Choosing moments to bound the energy of a nine-site piece of the triangular lattice in the attractive Hubbard model

The sites, with one orbital each, lie on a triangular grid:

 1   2
   3   4   5
         6   7   8
               9

The 13 nearest-neighbour bonds are 1–2–…–9, 1–3, 2–4, 4–6, 5–7 and 7–9. The Hamiltonian is H = −t Σ hᵢⱼ + U Σ nᵢ↑nᵢ↓, where hᵢⱼ = Σσ (c†ᵢσ cⱼσ + h.c.) hops along a bond. Here t = 1 and U = −2, so energies are in units of t.

E₀ is the lowest energy of this finite lattice model with seven electrons. Which of 11 families of constraints raise a lower bound on it most cheaply?

Bounds are rounded outwards (lower ones down, upper ones up), and in the table of candidates, shares between 1.5% and 2% are rounded down. Unless stated otherwise, gaps and percentages come from the printed numbers.

The one-electron levels are −3.097, −2.333, −1.304, 0.304, 1 (three times), 1.333 and 2.097, so seven free electrons leave an open shell, with one in the orbital at 0.304, at a total of −13.16. With the interaction, the best determinant found gives E₀ ≤ −15.8656, and a Lanczos vector of spin 1/2 over 10,584 determinants gives E₀ ≤ −16.2609. Their difference, 0.3953, serves as the correlation energy.

A ground state chosen with total Sᶻ = ½ makes the matrix ⟨A†B⟩ positive semidefinite for A, B in any list of operators, and has ⟨A†(Σnᵢ − 7)⟩ = ⟨A†(Sᶻ − ½)⟩ = 0, so the least ⟨H⟩ under these conditions is a lower bound. The first list has 1, cᵢσ, nᵢ, nᵢ↑nᵢ↓, cᵢ↑cᵢ↓, the spins Sᵢ and their adjoints. Averaging over the eight permutations of the sites that preserve H leaves 243 unknown moments, and the bound is −19.1637, which up to rounding is the free value plus U for three pairs. No state has the optimal moments found. They make site 2 empty, single and double with probabilities p₀ = 0.669, p₁ = 0.010 and p₂ = 0.321, for which Cauchy–Schwarz limits √(⟨h₁₂⟩² + ⟨h₂₃⟩² + ⟨h₂₄⟩²) to √(8p₁)(√p₀ + √p₂) = 0.39, yet they have √(0.995² + 1.303² + 0.826²) = 1.84.

At site 2 the equations of motion are
  [c₂↑, H] = −c₁↑ − c₃↑ − c₄↑ − 2n₂↓c₂↑,
  [n₂↓c₂↑, H] = −2n₂↓c₂↑ − (n₂↓c₁↑ − S⁻₂c₁↓ + c†₁↓c₂↑c₂↓) − (n₂↓c₃↑ − S⁻₂c₃↓ + c†₃↓c₂↑c₂↓) − (n₂↓c₄↑ − S⁻₂c₄↓ + c†₄↓c₂↑c₂↓).
They suggest some of these 11 candidates, each taken together with adjoints, spin-rotated images and i ↔ j:
- Hubbard operators: nᵢ↓cᵢ↑ on the 9 sites
- hops: Σσ c†ᵢσ cⱼσ on the 13 bonds
- triplet pairs: cᵢ↑cⱼ↑ on the 13 bonds
- spin-dressed electrons: Sᶻᵢcⱼ↑ + S⁻ᵢcⱼ↓ on the 13 bonds
- charge-dressed electrons: nᵢcⱼ↑ on the 13 bonds
- pair-dressed holes: c†ⱼ↓cᵢ↑cᵢ↓ on the 13 bonds
- exchange operators: Sᵢ·Sⱼ on the 13 bonds
- assisted hops: Σσ (nᵢ,−σ − ½)c†ᵢσ cⱼσ on the 13 bonds
- distant charge dressings: nᵢcₖ↑ on the 10 pairs i, k two bonds apart
- distant pair dressings: c†ₖ↓cᵢ↑cᵢ↓ on the 10 pairs i, k two bonds apart
- two-site density matrices: ρ ⪰ 0 on the 13 bonds

Each round tries every candidate left. The table gives the share of the remaining gap that it closes, and in brackets the moments that it adds. Of those that close at least 2% and a third of the round's largest share, the best per added moment is kept. A row ends when its family is kept. We stop after six rounds. Figures for sets whose bounds aren't printed use unrounded values.

candidate | round 1 | round 2 | round 3 | round 4 | round 5 | round 6
Hubbard operators | 88% (102) | 81% (60)
hops | 51% (203) | 15% (177) | 1.8% (177) | 0.2% (149) | 0.1% (135) | 0.2% (103)
triplet pairs | 0% (104) | 4% (91) | 3% (91) | 0% (91) | 0% (78) | 0% (50)
spin-dressed electrons | 66% (383) | 26% (341) | 42% (456) | 44% (670) | 50% (892)
charge-dressed electrons | 0% (361) | 13% (319) | 47% (419)
pair-dressed holes | 0% (327) | 31% (301) | 29% (431) | 48% (611)
exchange operators | 0% (145) | 0% (145) | 0% (145) | 0% (145) | 0% (145) | 0% (117)
assisted hops | 54% (461) | 13% (419) | 1% (415) | 0% (384) | 0% (347) | 0% (287)
distant charge dressings | 0% (192) | 2% (192) | 14% (248) | 21% (368) | 26% (503) | 38% (663)
distant pair dressings | 0% (176) | 0.4% (176) | 13% (240) | 16% (431) | 23% (531) | 33% (674)
two-site density matrices | 59% (42)

round | added | moments | largest block | seconds for the kept set | E₀ ≥ | gap/correlation energy
1 | two-site density matrices | 285 | 17 | 0.2 | −17.4619 | 304%
2 | Hubbard operators | 345 | 17 | 0.2 | −16.4880 | 57%
3 | charge-dressed electrons | 764 | 25 | 0.4 | −16.3802 | 30%
4 | pair-dressed holes | 1375 | 38 | 2.1 | −16.3230 | 16%
5 | spin-dressed electrons | 2267 | 51 | 7.4 | −16.2920 | 7.9%
6 | distant charge dressings | 2930 | 59 | 10 | −16.2802 | 4.9%

The pair-dressed holes work together with the two-site density matrices: they raise the bound by under 0.001 in round 1, but by 0.372 in round 2. Once the two-site density matrices are in, the gain from spin-dressed electrons falls from 1.918 to 0.313. Leaving one family out of the final set multiplies its gap by 1.01 (two-site density matrices), 17 (Hubbard operators), 2.9 (charge-dressed electrons), 2.4 (pair-dressed holes), 2.4 (spin-dressed electrons) and 1.61 (distant charge dressings).

Here are some uncertified moments of the optima found, beside the symmetry-averaged trial state's. Some spin correlations are left out.

moment | round 1 | round 2 | round 6 | trial state
⟨n₁⟩ | 1.027 | 1.045 | 1.073 | 1.079
⟨n₂⟩ | 0.644 | 0.618 | 0.604 | 0.602
⟨n₄⟩ | 0.960 | 0.982 | 1.004 | 1.006
⟨n₅⟩ | 0.666 | 0.670 | 0.673 | 0.674
⟨n₇⟩ | 0.889 | 0.865 | 0.824 | 0.818
⟨n₁↑n₁↓⟩ | 0.358 | 0.338 | 0.321 | 0.318
⟨n₂↑n₂↓⟩ | 0.198 | 0.142 | 0.127 | 0.125
⟨n₄↑n₄↓⟩ | 0.381 | 0.301 | 0.278 | 0.274
⟨n₅↑n₅↓⟩ | 0.219 | 0.172 | 0.157 | 0.155
⟨n₇↑n₇↓⟩ | 0.338 | 0.246 | 0.208 | 0.203
⟨h₁₂⟩ | 0.975 | 1.022 | 1.019 | 1.024
⟨h₂₃⟩ | 1.161 | 1.162 | 1.169 | 1.171
⟨h₂₄⟩ | 0.886 | 0.775 | 0.790 | 0.788
⟨h₄₅⟩ | 0.818 | 0.830 | 0.819 | 0.819
⟨h₅₆⟩ | 1.183 | 1.246 | 1.287 | 1.296
⟨S₁·S₂⟩ | – | – | −0.073 | −0.074
⟨S₂·S₃⟩ | – | – | −0.103 | −0.104
⟨S₂·S₄⟩ | – | – | −0.046 | −0.046
⟨S₄·S₅⟩ | – | – | −0.048 | −0.048

The mean occupations per one-electron orbital, each rounded on its own, are:

level | round 1 | round 2 | round 6 | trial state
−3.097 | 1.997 | 1.981 | 1.972 | 1.971
−2.333 | 1.992 | 1.964 | 1.958 | 1.958
−1.304 | 1.850 | 1.853 | 1.914 | 1.926
0.304 | 0.919 | 0.938 | 1.000 | 1.006
1.000 | 0.072 | 0.053 | 0.034 | 0.030
1.333 | 0.022 | 0.087 | 0.037 | 0.031
2.097 | 0.006 | 0.019 | 0.017 | 0.019

With the multipliers checked in interval arithmetic, the families kept give −16.2802 ≤ E₀ ≤ −16.2609. For other values of U, here is the bracket with the first list and Hubbard operators, and the share of it that one more family closes.

U | −8 | 1 | 2 | 4 | 8 | 16
E₀ ≤ | −29.983 | −11.961 | −10.976 | −9.541 | −7.977 | −6.761
E₀ ≥ | −31.478 | −12.031 | −11.187 | −10.028 | −8.704 | −7.528
hops | 0% | 0% | 0% | 2% | 4% | 4%
triplet pairs | 0% | 0% | 0% | 0% | 0% | 0%
spin-dressed electrons | 17% | 69% | 72% | 72% | 68% | 66%
charge-dressed electrons | 34% | 64% | 55% | 41% | 29% | 24%
pair-dressed holes | 34% | 41% | 34% | 25% | 16% | 10%
exchange operators | 0% | 0% | 0% | 0% | 0% | 0%
assisted hops | 5% | 1% | 2% | 7% | 13% | 18%
distant charge dressings | 12% | 17% | 15% | 14% | 14% | 16%
distant pair dressings | 10% | 19% | 16% | 14% | 13% | 12%
two-site density matrices | 30% | 28% | 26% | 25% | 22% | 20%